A lower bound worked in full for HCCCO with C2–C3 at 2.1 Å, (3e, 4o)

The model geometry is linear, with these bond lengths in Å: C1–O 1.17; C1–C2 1.31; C2–C3 1.25; C3–H 1.07. From there C2–C3 is set to 2.1 Å, the pieces moving rigidly. H is the Coulomb Hamiltonian of 3 electrons in the 4 natural orbitals of a ²B₁ CASSCF/cc-pVDZ solution, with 12 inner orbitals (8 a₁, 2 b₁, 2 b₂) kept full.

Orbitals (C2v labels; main atomic weights):
1 (a₁): σ(C2–C3); C3 2p 34%, C3 2s 26%, C2 2p 25%
2 (b₁): C3 2pπ
3 (a₁): σ*(C2–C3); C2 2p 31%, C2 2s 27%, C3 2s 19%
4 (b₂): π*(C2–C3); C3 2p 57%, C2 2p 8%, non-valence 26%

With E_pq = Σ_σ a†_pσ a_qσ, and leaving out the constant energy of the nuclei and inner orbitals, H = Σ h_pq E_pq + ½ Σ (pq|rs)(E_pq E_rs − δ_qr E_ps). The integrals below, rounded to whole millihartrees (mEh), define this finite model, whose lower bounds say nothing about the continuum. Those not related to them by permutation symmetry are zero.
h₁₁ = −1591, h₂₂ = −1342, h₃₃ = −1216, h₄₄ = −1019, h₁₃ = 175
(11|11) = 535, (22|22) = 590, (33|33) = 546, (44|44) = 530, (11|22) = 440, (11|33) = 521, (11|44) = 479, (22|33) = 420, (22|44) = 470, (33|44) = 455
(12|12) = 39, (13|13) = 165, (14|14) = 64, (23|23) = 35, (24|24) = 20, (34|34) = 43
(11|13) = −39, (12|23) = −36, (13|22) = −143, (13|33) = 6, (13|44) = −107, (14|34) = −48

Enclose its lowest doublet energy E by a trial state and a certificate short enough to check.

Energy bounds are rounded outwards (lower ones down, upper ones up), and floors on eigenvalues and the certificate's constant are rounded down. Gaps come from the printed energies.

The determinant Φ with occupations |2100⟩ has E₀ = 2h₁₁ + h₂₂ + (11|11) + 2(11|22) − (12|12) = −3148. These orthogonal functions have its spin:
E₃₁²Φ/2, with coupling to Φ (13|13) = 165, lies −2h₁₁ + 2h₃₃ − (11|11) + (33|33) − 2(11|22) + 2(22|33) + (12|12) − (23|23) = 725 above it
E₃₂E₂₁Φ, with squared norm 2 and coupling to Φ h₁₃ + (11|13) + (12|23) + (13|22) = −43
E₄₁²Φ/2, with coupling to Φ (14|14) = 64
On Φ and these, H − E₀ has the lower triangle [0; 165, 725; −43, 110, 626; 64, 43, −48, 1218]. The coefficients 1, −0.23, 0.09, −0.04 give E ≤ −3148 − 46.8053/1.0707 ≤ −3191.71. Full CI, which is numerically exact, gives E ≤ −3195.245, so the correlation energy E₀ − E is 47.245 mEh.

On 3 electrons, H is a sum over pairs of K = (h + h′)/2 + v, where h and h′ act on the pair's two electrons and v is their repulsion. A doublet has on average 1.5 singlet and 1.5 triplet pairs. Each costs at least K's lowest eigenvalue for its spin (the D condition). The normalized pair 11 has 2×(−1591)/2 + 535 = −1056.0, and 12 has (−1591 − 1342)/2 + 440 ± 39. Here are K's blocks, as rounded lower triangles, each with a floor on its eigenvalues that was proved by exact elimination.
Singlet 11, 13, 22, 33, 44: [−1056.0; 68.6, −717.5; 39.0, −50.9, −752.0; 165.0, 132.2, 35.0, −670.0; 64.0, −67.9, 20.0, 43.0, −489.0] ≥ −1124.1
Singlet 12, 23: [−987.5; −91.5, −824.0] ≥ −1028.5
Singlet 14, 34: [−762.0; −67.5, −619.5] ≥ −788.9
Singlet 24: −690.5
Triplet 12, 23: [−1065.5; 19.5, −894.0] ≥ −1067.7
Triplet 13: −1047.5
Triplet 14, 34: [−890.0; 28.5, −705.5] ≥ −894.4
Triplet 24: −730.5
So E ≥ −1.5×1124.1 − 1.5×1067.7 = −3287.7, a gap of 196% of the correlation energy.

Holes give the Q condition. The full shell has the Fock elements F₁₁ = −1591 + 535 + 2×440 − 39 + 2×521 − 165 + 2×479 − 64 = 1556, F₂₂ = −1342 + 590 + 2×440 − 39 + 2×420 − 35 + 2×470 − 20 = 1814, F₃₃ = −1216 + 546 + 2×521 − 165 + 2×420 − 35 + 2×455 − 43 = 1879, F₄₄ = −1019 + 530 + 2×479 − 64 + 2×470 − 20 + 2×455 − 43 = 2192 and F₁₃ = −274, and the energy tr(h + F) = 2273. Its 5 holes have −F for h and the same repulsion, and form 4 singlet and 6 triplet pairs.
Singlet 11, 13, 22, 33, 44: [−243.0; 41.7, −172.8; 39.0, −50.9, −317.0; 165.0, 105.4, 35.0, −393.5; 64.0, −67.9, 20.0, 43.0, −566.0] ≥ −598.6
Singlet 12, 23: [−363.5; −110.5, −468.3] ≥ −538.2
Singlet 14, 34: [−394.0; −86.5, −519.8] ≥ −563.9
Singlet 24: −511.5
Triplet 12, 23: [−441.5; 38.5, −538.3] ≥ −551.8
Triplet 13: at least −502.8
Triplet 14, 34: [−522.0; 9.5, −605.8] ≥ −606.9
Triplet 24: −551.5
So E ≥ 2273 − 4×598.6 − 6×606.9 = −3762.8, a gap of 1201%.

Subtracting squares first does better. Let γ_pq = ⟨E_pq⟩ and Γ_pq,rs = Σ_στ ⟨a†_pσ a†_qτ a_sτ a_rσ⟩ = Γ_qp,sr = Γ_rs,pq in a real state, so that ⟨H⟩ = Σ h_pq γ_pq + ½ Σ (pr|qs) Γ_pq,rs. ‖B‖² is ⟨B†B⟩ summed over any spin components, P†_pq = a†_p↑a†_q↓ + a†_q↑a†_p↓ (one term if p = q), and σ_pq = a†_p σ a_q with Pauli's matrices.
s₁ = ‖E₁₂ − 0.26E₃₂‖² = 1.0676γ₂₂ + Γ₁₂,₂₁ + 0.0676Γ₂₃,₃₂ − 0.52Γ₁₂,₂₃
s₂ = ‖P†₁₃ + 0.59P†₁₁ + 0.5P†₂₂ + 0.14P†₃₃‖² = 2.6177 − 1.3481γ₁₁ − 0.25γ₂₂ − 1.0196γ₃₃ − 1.46γ₁₃ + 0.17405Γ₁₁,₁₁ + Γ₁₃,₁₃ + Γ₁₃,₃₁ + 0.125Γ₂₂,₂₂ + 0.0098Γ₃₃,₃₃ + 1.18Γ₁₁,₁₃ + 0.295Γ₁₁,₂₂ + 0.0826Γ₁₁,₃₃ + Γ₁₃,₂₂ + 0.28Γ₁₃,₃₃ + 0.07Γ₂₂,₃₃
s₃ = ‖σ₁₃ − 0.23σ₃₁ + 0.13σ₂₂‖² = 0.1587γ₁₁ + 0.0507γ₂₂ + 3γ₃₃ − 2.1058Γ₁₃,₁₃ − 1.0529Γ₁₃,₃₁ − 0.0507Γ₂₂,₂₂ + 1.38Γ₁₁,₃₃ − 0.4004Γ₁₂,₂₃ − 0.2002Γ₁₂,₃₂
s₄ = ‖σ₄₄‖² = 3γ₄₄ − 3Γ₄₄,₄₄
s₅ = ‖E₁₄ − 0.46E₃₄ + 0.06E₄₁‖² = 0.0036γ₁₁ + 1.2116γ₄₄ + 1.0036Γ₁₄,₄₁ + 0.2116Γ₃₄,₄₃ + 0.12Γ₁₁,₄₄ − 0.0552Γ₁₃,₄₄ − 0.92Γ₁₄,₄₃

In ⟨H⟩ − 40s₁ − 104s₂ − 82.1s₃ − 94s₄ − 84.8s₅, these coefficients change:
constant: −2.6177×104 ≥ −272.25
γ₁₁: −1591 + 1.3481×104 − 0.1587×82.1 − 0.0036×84.8 ≈ −1464.13
γ₂₂: −1342 − 1.0676×40 + 0.25×104 − 0.0507×82.1 ≈ −1362.87
γ₃₃: −1216 + 1.0196×104 − 3×82.1 ≈ −1356.26
γ₄₄: −1019 − 3×94 − 1.2116×84.8 ≈ −1403.74
γ₁₃: 350 + 1.46×104 = 501.84
Γ₁₁,₁₁: 267.5 − 0.17405×104 ≈ 249.4
Γ₁₂,₂₁: 39 − 40 = −1
Γ₁₃,₁₃: 521 − 104 + 2.1058×82.1 ≈ 589.89
Γ₁₃,₃₁: 165 − 104 + 1.0529×82.1 ≈ 147.44
Γ₁₄,₄₁: 64 − 1.0036×84.8 ≈ −21.11
Γ₂₂,₂₂: 295 − 0.125×104 + 0.0507×82.1 ≈ 286.16
Γ₂₃,₃₂: 35 − 0.0676×40 ≈ 32.3
Γ₃₃,₃₃: 273 − 0.0098×104 ≈ 271.98
Γ₃₄,₄₃: 43 − 0.2116×84.8 ≈ 25.06
Γ₄₄,₄₄: 265 + 3×94 = 547
Γ₁₁,₁₃: −78 − 1.18×104 = −200.72
Γ₁₁,₂₂: 39 − 0.295×104 = 8.32
Γ₁₁,₃₃: 165 − 0.0826×104 − 1.38×82.1 ≈ 43.11
Γ₁₁,₄₄: 64 − 0.12×84.8 ≈ 53.82
Γ₁₂,₂₃: −72 + 0.52×40 + 0.4004×82.1 ≈ −18.33
Γ₁₂,₃₂: −286 + 0.2002×82.1 ≈ −269.56
Γ₁₃,₂₂: −72 − 104 = −176
Γ₁₃,₃₃: 12 − 0.28×104 = −17.12
Γ₁₃,₄₄: −96 + 0.0552×84.8 ≈ −91.32
Γ₁₄,₄₃: −96 + 0.92×84.8 ≈ −17.98
Γ₂₂,₃₃: 35 − 0.07×104 = 27.72
Sharing each, unrounded, among its equal moments gives new integrals, and a new K.
Singlet 11, 13, 22, 33, 44: [−965.33; 35.50, −672.87; 8.32, −124.45, −790.54; 43.11, 165.32, 27.72, −812.30; 53.82, −64.57, 20.00, 43.00, −309.74] ≥ −979.25
Singlet 12, 23: [−974.50; −18.49, −907.27] ≥ −979.25
Singlet 14, 34: [−976.04; 9.47, −899.95] ≥ −977.21
Singlet 24: at least −893.31
Triplet 12, 23: [−972.50; 0.16, −971.86] ≥ −972.54
Triplet 13: at least −967.76
Triplet 14, 34: [−933.83; 27.45, −950.06] ≥ −970.58
Triplet 24: at least −933.31
So E ≥ −272.25 − 1.5×979.25 − 1.5×972.54 ≥ −3199.94, a gap of 9.9%, and with the short trial state −3199.94 ≤ E ≤ −3191.71.

What each square buys, with the weights optimized afresh each time:
square | E ≥ with those up to it | E ≥ with all but it
s₁ | −3258.1 | −3230.8
s₂ | −3219.4 | −3255.3
s₃ | −3202.7 | −3218.3
s₄ | −3200.7 | −3202.2
s₅ | −3199.8 | −3200.7

A semidefinite program over all squares of aa, a†a† and a†a (DQG) certifies −3198.98 (a gap of 7.9%, in 0.02 s). Adding T1 and T2′, the sums of two squares of cubic operators whose three-electron terms cancel, gives −3195.246 (exact but for rounding).